A particle in a wavy disc with the harmonics 2, 4 and 6

A hard wall follows (ρ cos t, ρ sin t), with ρ = 1 + 0.15 cos 2t − 0.05 cos 4t − 0.05 cos 6t. Bound the lowest eigenvalue λ of the continuum −∇² inside.

Bounds, including those on the sums u and v, are rounded outwards (lower ones down, upper ones up). Percentages come from the printed bounds.

The area is 1.01375π, so Faber–Krahn gives λ ≥ 5.704. In polar coordinates, these two sums solve −∇²ψ = k²ψ exactly, for k = 2.42 and 2.52:

u = J₀(2.42r) + 0.44 J₂(2.42r) cos 2θ − 0.95 J₄(2.42r) cos 4θ − 8 J₆(2.42r) cos 6θ
v = J₀(2.52r) + 0.48 J₂(2.52r) cos 2θ − 0.91 J₄(2.52r) cos 4θ − 5 J₆(2.52r) cos 6θ

Along the part of the wall that symmetry doesn't repeat, with each term rounded to four decimals and left out if that gives zero:

t | r | u on the wall | v on the wall
0° | 1.050 | −0.0686 + 0.1987 − 0.0740 − 0.0370 = 0.0191 | −0.1182 + 0.2228 − 0.0810 − 0.0289 = −0.0053
7.5° | 1.066 | −0.0875 + 0.1941 − 0.0674 − 0.0285 = 0.0107 | −0.1366 + 0.2171 − 0.0737 − 0.0222 = −0.0154
15° | 1.105 | −0.1308 + 0.1780 − 0.0437 = 0.0035 | −0.1786 + 0.1981 − 0.0477 = −0.0282
22.5° | 1.141 | −0.1693 + 0.1478 + 0.0413 = 0.0198 | −0.2153 + 0.1636 + 0.0322 = −0.0195
30° | 1.150 | −0.1780 + 0.1048 + 0.0497 + 0.0609 = 0.0374 | −0.2236 + 0.1160 + 0.0540 + 0.0473 = −0.0063
37.5° | 1.117 | −0.1443 + 0.0535 + 0.0785 + 0.0368 = 0.0245 | −0.1916 + 0.0595 + 0.0856 + 0.0287 = −0.0178
45° | 1.050 | −0.0686 + 0.0740 = 0.0054 | −0.1182 + 0.0810 = −0.0372
52.5° | 0.969 | 0.0313 − 0.0480 + 0.0489 − 0.0167 = 0.0155 | −0.0192 − 0.0544 + 0.0538 − 0.0131 = −0.0329
60° | 0.900 | 0.1226 − 0.0860 + 0.0219 − 0.0156 = 0.0429 | 0.0729 − 0.0979 + 0.0241 − 0.0123 = −0.0132
67.5° | 0.859 | 0.1793 − 0.1151 − 0.0085 = 0.0557 | 0.1307 − 0.1316 − 0.0066 = −0.0075
75° | 0.845 | 0.1979 − 0.1383 − 0.0175 = 0.0421 | 0.1498 − 0.1583 − 0.0193 = −0.0278
82.5° | 0.847 | 0.1951 − 0.1547 − 0.0306 + 0.0078 = 0.0176 | 0.1469 − 0.1771 − 0.0338 + 0.0062 = −0.0578
90° | 0.850 | 0.1911 − 0.1608 − 0.0357 + 0.0113 = 0.0059 | 0.1428 − 0.1840 − 0.0395 + 0.0089 = −0.0718

A fine grid with a bound on the second derivative proves u ≥ 0.0031 and v ≤ −0.0051 on the whole wall. As v(0) = 1, a nodal domain of v lies inside, so λ ≤ 2.52² = 6.3504. If u were negative somewhere inside, that nodal domain would have the level 2.42², and so by Faber–Krahn an area of at least 0.9874π. For r ≤ 0.2, |Jₘ(x)| ≤ (x/2)ᵐ/m! gives u ≥ J₀(0.484) − 0.014 > 0. The remaining area 0.97375π is too small. So u is positive, and by Barta λ ≥ 2.42² = 5.8564. Linear programs for the coefficients, which must leave a margin for the gaps in the grid, give:

highest order | lower | upper | gap/upper | time
0 | 4.36 | 8.11 | 46% | 0.1 s
2 | 5.23 | 6.78 | 23% | 0.3 s
4 | 5.70 | 6.39 | 11% | 0.4 s
8 | 5.90 | 6.29 | 6.2% | 0.5 s
14 | 6.080 | 6.117 | 0.60% | 0.7 s
22 | 6.087 | 6.110 | 0.38% | 1.1 s
34 | 6.092 | 6.105 | 0.21% | 1.5 s

The best lower bound, 6.092, beats Faber–Krahn by 6.8%.